A metal ion with 13 nuclei, in a field

An electron spin 1/2 has H = 100 Sᶻ + Σ A S·I (model values, MHz) with 1 × ⁵⁹Co (I = 7/2, A = 10), 4 × ¹H (I = 1/2, A = 4), 4 × ¹⁴N (I = 1, A = 3) and 4 × ¹⁹F (I = 1/2, A = −8). Bound the lowest energy E at M = Sᶻ + Σ Iᶻ = −5, 0 and 8.

Bounds are rounded outwards (lower ones down, upper ones up), and the pieces' minima and the coefficients in Hψ/ψ are rounded down. Gains and percentages come from the printed bounds.

A star of bonds has no sign problem, so by Perron–Frobenius each group's total spin K is maximal in the lowest state, K = (7/2, 2, 4, 2). Give each a piece A S·K + βSᶻ − μm, with m = Sᶻ + Kᶻ. These sum to H − μM if Σβ = 100 + 3μ, and then E ≥ μM + the sum of their minima. Their lower Breit–Rabi levels are −A/4 − μm − ½√(A²(K+½)² + 2Aβm + β²), or AK/2 ± β/2 − μm in the stretched states m = ±(K+½). With μ = 0, β = (60, 21, 19, 0) gives E ≥ −49.405 − 15.081 − 16.099 − 8.000 = −88.585 at every M.

Barta's bound is E ≥ min Hψ/ψ for any ψ > 0, with the off-diagonal elements made negative. View a group as 2K qubits with n up, and take ψ = Π zⁿ. To the diagonal energy, flip-flops add −Σ|A|z(2K − n)/2 with the electron up, and −Σ|A|n/(2z) with it down.

M = −5. The basis state Sᶻ = −1/2, Kᶻ = (7/2, −2, −4, −2) gives E ≤ −(100 + 10×7/2 − 4×2 − 3×4 + 8×2)/2 = −65.5. With μ = −3.45 the minima are:
  A = 10, β = 67.1, at m = 3: −2.5 + 10.35 − ½√(40² + 4026 + 67.1²) ≥ −42.471
  A = 4, β = 15.6, at m = −5/2 (stretched): 4 − 7.8 − 8.625 ≥ −12.425
  A = 3, β = 17.8, at m = −9/2 (stretched): 6 − 8.9 − 15.525 ≥ −18.425
  A = −8, β = −10.85, at m = −5/2 (stretched): −8 + 5.425 − 8.625 ≥ −11.200
So E ≥ −42.471 − 12.425 − 18.425 − 11.200 + 17.25 = −67.271. With z = (2.6, 0.41, 0.28, 1), Hψ/ψ is at least:
  electron up, Σn = 6: −83.14 + 18n₁ + 2.82n₂ + 1.92n₃, least at (0, 0, 2, 4): −79.3
  electron down, Σn = 7: −30.5 − 6.924n₁ − 6.879n₂ − 6.858n₃, least at (7, 0, 0, 0): −78.968
So E ≥ −79.3 by Barta. Diagonalizing 176 states certifies [−67.2072, −67.2071], with ⟨Kᶻ⟩ ≈ (3.31, −1.92, −3.94, −1.98).

M = 0. The basis state Sᶻ = −1/2, Kᶻ = (7/2, 2, −3, −2) gives E ≤ −(100 + 10×7/2 + 4×2 − 3×3 + 8×2)/2 = −75. With μ = −1.7 the minima are:
  A = 10, β = 40, at m = 3: −2.5 + 5.1 − ½√(40² + 2400 + 40²) ≥ −34.817
  A = 4, β = 24, at m = 1/2: −1 + 0.85 − ½√(10² + 96 + 24²) ≥ −14.043
  A = 3, β = 37.3, at m = −5/2: −0.75 − 4.25 − ½√(13.5² − 559.5 + 37.3²) ≥ −20.922
  A = −8, β = −6.4, at m = −5/2 (stretched): −8 + 3.2 − 4.25 ≥ −9.050
So E ≥ −34.817 − 14.043 − 20.922 − 9.050 = −78.832. With z = (2.6, 2.6, 2.6, 1), Hψ/ψ is at least:
  electron up, Σn = 11: −128.5 + 18n₁ + 7.2n₂ + 5.4n₃, least at (0, 0, 7, 4): −90.7
  electron down, Σn = 12: −30.5 − 6.924n₁ − 2.77n₂ − 2.077n₃, least at (7, 4, 1, 0): −92.125
So E ≥ −92.125 by Barta. Diagonalizing 340 states certifies [−76.849, −76.848], with ⟨Kᶻ⟩ ≈ (3.35, 1.41, −2.31, −1.97).

M = 8. The basis state Sᶻ = −1/2, Kᶻ = (7/2, 2, 4, −1) gives E ≤ −(100 + 10×7/2 + 4×2 + 3×4 + 8×1)/2 = −81.5. With μ = 3 the minima are:
  A = 10, β = 44, at m = 3: −2.5 − 9 − ½√(40² + 2640 + 44²) ≥ −50.794
  A = 4, β = 17, at m = 3/2: −1 − 4.5 − ½√(10² + 204 + 17²) ≥ −17.676
  A = 3, β = 13, at m = 7/2: −0.75 − 10.5 − ½√(13.5² + 273 + 13²) ≥ −23.743
  A = −8, β = 35, at m = −3/2: 2 + 4.5 − ½√(20² + 840 + 35²) ≥ −18.325
So E ≥ −50.794 − 17.676 − 23.743 − 18.325 + 24 = −86.538. With z = (6.868, 18.67, 25.23, 10.84), Hψ/ψ is at least:
  electron up, Σn = 19: −835.44 + 39.34n₁ + 39.34n₂ + 39.345n₃ + 39.36n₄, least at (7, 4, 8, 0): −87.94
  electron down, Σn = 20: −30.5 − 5.729n₁ − 2.108n₂ − 1.56n₃ + 3.63n₄, least at (7, 4, 8, 1): −87.885
So E ≥ −87.94 by Barta. Diagonalizing 55 states certifies [−83.2971, −83.2970], with ⟨Kᶻ⟩ ≈ (3.48, 2.00, 4.00, −0.98).

Each bound's distance from the upper end of E's enclosure, relative to that end's gain below the basis state. The last two bounds optimize a log ψ that is quadratic in the n's:
M | gain | pieces | Barta | quadratic, lower | quadratic, upper
−5 | 1.7071 | 3.7% | 708% | −67.40 (11%) | −67.2026 (0.26%)
0 | 1.848 | 107% | 827% | −77.79 (51%) | −76.816 (1.7%)
8 | 1.797 | 180% | 258% | −83.79 (27%) | −83.2956 (0.078%)